Proving Temple's hypothesis for ¹A₁, ³T₂ and ¹T₂ in Li₄¹⁰⁺ (regular tetrahedron, R = 0.8 bohr)

Two electrons move in the continuum around fixed nuclei: Li(1), Li(2), Li(3) and Li(4) form a regular tetrahedron of edge R, where R = 0.8. In atomic units Ĥ = h₁ + h₂ + 1/r₁₂, with h = −∇²/2 − 3/r_Li(1) − 3/r_Li(2) − 3/r_Li(3) − 3/r_Li(4). Energies omit the nuclear repulsion, 6·9/0.8 = 67.5. The point group is Td, with Li(1) at (0.28, 0.28, 0.28), Li(2) at (−0.28, −0.28, 0.28), Li(3) at (0.28, −0.28, −0.28) and Li(4) at (−0.28, 0.28, −0.28). In each of the sectors ¹A₁ (totally symmetric), ³T₂ (transforming like z) and ¹T₂, the levels are E₀ ≤ E₁ ≤ …, with each multiplet counted once. How much repulsion must a bound on E₁ keep for Temple's inequality to bound E₀?

Bounds are rounded outwards (lower ones and ρ down, upper ones up). Gaps and widths come from the printed numbers, and the gaps are rounded up.

For a normalized ψ of K symmetrized correlated Gaussians, λ = ⟨Ĥ⟩ is an upper bound and r = (Ĥ − λ)ψ is the residual. If λ < ρ ≤ E₁, then (Ĥ − E₀)(Ĥ − ρ) ≥ 0, which gives Temple's E₀ ≥ λ − ‖r‖²/(ρ − λ). Even with half its kinetic energy, h is certified to stay above −23. So with T the electrons' kinetic energy and any s > 0, Ĥ + c ≥ (T + s)/2 for c = 46 + s/2. Dividing the product by Ĥ + c discounts the residual's short wavelengths, and gives the weighted bound E₀ ≥ λ − μ(ρ + c)/(ρ − λ) for a certified μ ≥ 2⟨r|(T + s)⁻¹|r⟩. Both norms are rounded up far enough to cover the rounding of λ.

The states of h below −5.8 are counted by the eigenvalues above 1 of its Birman–Schwinger kernel. Expanding that in 1540 Sturmians, with a bound on the rest, shows that eigenvalue number 14 is at most 0.92, so there are only 13: 2×a₁ + 3×t₂ + e. Gaussian orbitals |i⟩ approximate those, and 2×a₁ + 2×t₂ + e more, marked °, allow for correlation. Bounds on their residuals prove h ≥ Σ eᵢ|i⟩⟨i| − 5.8(1 − P), where P projects on all 23. These are the main ones used below, with their radius about the centre of charge and their e:

orbital | √⟨r²⟩ | e
1a₁ | 0.522 | −18.475
1t₂ | 0.675 | −13.381
2a₁ | 1.11 | −8.430
2t₂ | 0.995 | −7.860
1e | 1.1 | −7.267
3t₂ | 1.4 | −6.251
3a₁° | 1.1 | −4.294
4t₂° | 1.1 | −3.631
4a₁° | 0.80 | −3.334
5t₂° | 1.2 | −2.251

Without repulsion a configuration has its bare energy, the sum of its e. A state with an electron outside P is only known to lie above −18.475 − 5.8 = −24.275, a ceiling on every bound from these orbitals. Bazley's projection restores part of the repulsion: by Cauchy–Schwarz, 1/r₁₂ is at least the operator that is (Q r₁₂ Q)⁻¹ on a set Q of configurations and 0 elsewhere, so that replacement lowers every level. A bound is set either by an eigenvalue of the matrix inside Q or by something left outside. Q starts from the lowest two configurations. Each later step adds the lowest one outside if that holds the bound down, and otherwise the one that gains most at that step. The first few give a certificate: with their bare energies D on a diagonal and a rounded matrix M ≥ Q r₁₂ Q, completing squares in D + M⁻¹ − x leaves as many negative ones as there are eigenvalues below x. That is done with the exact M⁻¹ and shown rounded, without terms under 0.0005, and rounding M and x can leave it a little below the table's row for the same configurations. The conclusions use each table's last row, and not these short certificates. Each table also shows how far below λ the two bounds on E₀ fall with that ρ, rounded up.

¹A₁ has 4·5/2 (a₁⊗a₁) + 5·6/2 (t₂⊗t₂) + 2·3/2 (e⊗e) = 28 configurations. With K = 64 (52 s), λ = −35.1502288, ‖r‖² = 0.845, s = 10, c = 51 and μ = 1.28×10⁻⁵.

added to Q | its bare energy | ρ set by | ρ | ρ − λ | Temple gap | weighted gap
nothing |  | 1a₁ 2a₁ | −26.905 | 8.2452288 | 0.103 | 0.0000375
(1a₁)² | −18.475 − 18.475 = −36.950 | 1a₁ 2a₁ | −26.905 | 8.2452288 | 0.103 | 0.0000375
1a₁ 2a₁ | −18.475 − 8.430 = −26.905 | (1t₂)² | −26.762 | 8.3882288 | 0.101 | 0.0000370
(1t₂)² | −13.381 − 13.381 = −26.762 | Q's matrix | −25.983 | 9.1672288 | 0.0922 | 0.0000350
1a₁ 3a₁° | −18.475 − 4.294 = −22.769 | Q's matrix | −25.901 | 9.2492288 | 0.0914 | 0.0000348
1t₂ 3t₂ | −13.381 − 6.251 = −19.632 | Q's matrix | −25.872 | 9.2782288 | 0.0911 | 0.0000347
1t₂ 5t₂° | −13.381 − 2.251 = −15.632 | Q's matrix | −25.835 | 9.3152288 | 0.0908 | 0.0000346
all 28 |  | Q's matrix | −25.794 | 9.3562288 | 0.0904 | 0.0000345

Dropping the repulsion already gives ρ > λ. For the first three, with x = −25.984:

rows of M | rows of M⁻¹, to four decimals | diagonal of D + M⁻¹ − x
0.681  −0.173  −0.194 | 1.6253  0.2044  0.3685 | −9.3407
−0.173  1.123  0.140 | 0.2044  0.9366  −0.1176 | 0.0156
−0.194  0.140  0.778 | 0.3685  −0.1176  1.3984 | 0.6204

The quadratic form is about −9.341(v₁ − 0.022v₂ − 0.039v₃)² + 0.635(v₃ − 0.172v₂)² + 0.0012v₂². Outside Q nothing is below the ceiling at −24.275, so E₁ ≥ −25.984, against the table's −25.983.

³T₂ has 4·5 (a₁⊗t₂) + 5·4/2 (t₂⊗t₂) + 5·2 (t₂⊗e) = 40 configurations. With K = 128 (67 s), λ = −30.6180961, ‖r‖² = 0.757, s = 10, c = 51 and μ = 1.91×10⁻⁵.

added to Q | its bare energy | ρ set by | ρ | ρ − λ | Temple gap | weighted gap
nothing |  | 1a₁ 2t₂ | −26.335 | 4.2830961 | 0.177 | 0.0001100
1a₁ 1t₂ | −18.475 − 13.381 = −31.856 | 1a₁ 2t₂ | −26.335 | 4.2830961 | 0.177 | 0.0001100
1a₁ 2t₂ | −18.475 − 7.860 = −26.335 | Q's matrix | −25.388 | 5.2300961 | 0.145 | 0.0000936
1a₁ 4t₂° | −18.475 − 3.631 = −22.106 | Q's matrix | −25.341 | 5.2770961 | 0.144 | 0.0000929
2a₁ 2t₂ | −8.430 − 7.860 = −16.290 | Q's matrix | −25.334 | 5.2840961 | 0.144 | 0.0000928
1t₂ 4a₁° | −13.381 − 3.334 = −16.715 | Q's matrix | −25.328 | 5.2900961 | 0.144 | 0.0000927
1t₂ 1e | −13.381 − 7.267 = −20.648 | Q's matrix | −25.326 | 5.2920961 | 0.144 | 0.0000927
all 40 |  | Q's matrix | −25.306 | 5.3120961 | 0.143 | 0.0000924

Dropping the repulsion already gives ρ > λ. For the first three, with x = −25.342:

rows of M | rows of M⁻¹, to four decimals | diagonal of D + M⁻¹ − x
0.903  −0.033  −0.013 | 1.1092  0.0404  0.0233 | −5.4048
−0.033  1.057  −0.262 | 0.0404  1.0085  0.2467 | 0.0155
−0.013  −0.262  1.073 | 0.0233  0.2467  0.9925 | 4.2285

The quadratic form is about −5.405(v₁ − 0.007v₂ − 0.004v₃)² + 4.229(v₃ + 0.058v₂)² + 0.0014v₂². Outside Q nothing is below 1a₁ 3t₂ at −24.726, so E₁ ≥ −25.342, against the table's −25.341.

¹T₂ has 4·5 (a₁⊗t₂) + 5·6/2 (t₂⊗t₂) + 5·2 (t₂⊗e) = 45 configurations. With K = 128 (60 s), λ = −30.028141, ‖r‖² = 0.859, s = 10, c = 51 and μ = 4.78×10⁻⁵.

added to Q | its bare energy | ρ set by | ρ | ρ − λ | Temple gap | weighted gap
nothing |  | (1t₂)² | −26.762 | 3.266141 | 0.264 | 0.000355
1a₁ 1t₂ | −18.475 − 13.381 = −31.856 | (1t₂)² | −26.762 | 3.266141 | 0.264 | 0.000355
(1t₂)² | −13.381 − 13.381 = −26.762 | 1a₁ 2t₂ | −26.335 | 3.693141 | 0.233 | 0.000320
1a₁ 2t₂ | −18.475 − 7.860 = −26.335 | Q's matrix | −25.621 | 4.407141 | 0.195 | 0.000276
1t₂ 2t₂ | −13.381 − 7.860 = −21.241 | Q's matrix | −25.601 | 4.427141 | 0.195 | 0.000275
1t₂ 3t₂ | −13.381 − 6.251 = −19.632 | Q's matrix | −25.584 | 4.444141 | 0.194 | 0.000274
1t₂ 5t₂° | −13.381 − 2.251 = −15.632 | Q's matrix | −25.566 | 4.462141 | 0.193 | 0.000273
all 45 |  | Q's matrix | −25.522 | 4.506141 | 0.191 | 0.000271

Dropping the repulsion already gives ρ > λ. For the first three, with x = −25.622:

rows of M | rows of M⁻¹, to four decimals | diagonal of D + M⁻¹ − x
0.680  −0.136  −0.010 | 1.5230  0.2578  0.0550 | −4.7110
−0.136  0.838  −0.162 | 0.2578  1.2741  0.2015 | 0.1341
−0.010  −0.162  1.037 | 0.0550  0.2015  0.9963 | 0.2833

The quadratic form is about −4.711(v₁ − 0.055v₂ − 0.012v₃)² + 0.284(v₃ + 0.720v₂)² + 0.0009v₂². Outside Q nothing is below 1a₁ 3t₂ at −24.726, so E₁ ≥ −25.622, against the table's −25.621.

Below, E₀ is enclosed by λ and the smallest gap. Separate Ritz calculations bound E₁ from above. The width of E₀'s enclosure is given relative to the ionization energy (the ion's ground energy, from a separate trial function, less this level's upper bound: −18.474 + 35.150 = 16.676 for ¹A₁, −18.474 + 30.618 = 12.144 for ³T₂, −18.474 + 30.028 = 11.554 for ¹T₂).

sector | leading configurations of E₀ → E₁ (uncertified) | E₀ | width | E₁ | E₁ − E₀
¹A₁ | (1a₁)² (99%) → 1a₁ 2a₁ (98%) | [−35.1502633, −35.1502288] | 0.00021% | [−25.794, −25.718] | [9.356, 9.433]
³T₂ | 1a₁ 1t₂ (over 99%) → 1a₁ 2t₂ (over 99%) | [−30.6181885, −30.6180961] | 0.00076% | [−25.306, −25.249] | [5.312, 5.370]
¹T₂ | 1a₁ 1t₂ (98%) → (1t₂)² (50%) | [−30.028412, −30.028141] | 0.0023% | [−25.522, −25.478] | [4.506, 4.551]

The second Ritz value of ψ's Gaussians, −25.631 in ¹A₁, −24.984 in ³T₂ and −25.140 in ¹T₂, is above E₁ and would be a false ρ. The lowest triplet is ³T₂, as the same methods give ³A₁ ≥ −25.945, ³T₁ ≥ −25.593, ³E ≥ −24.777 and at least −24.275 in every other sector.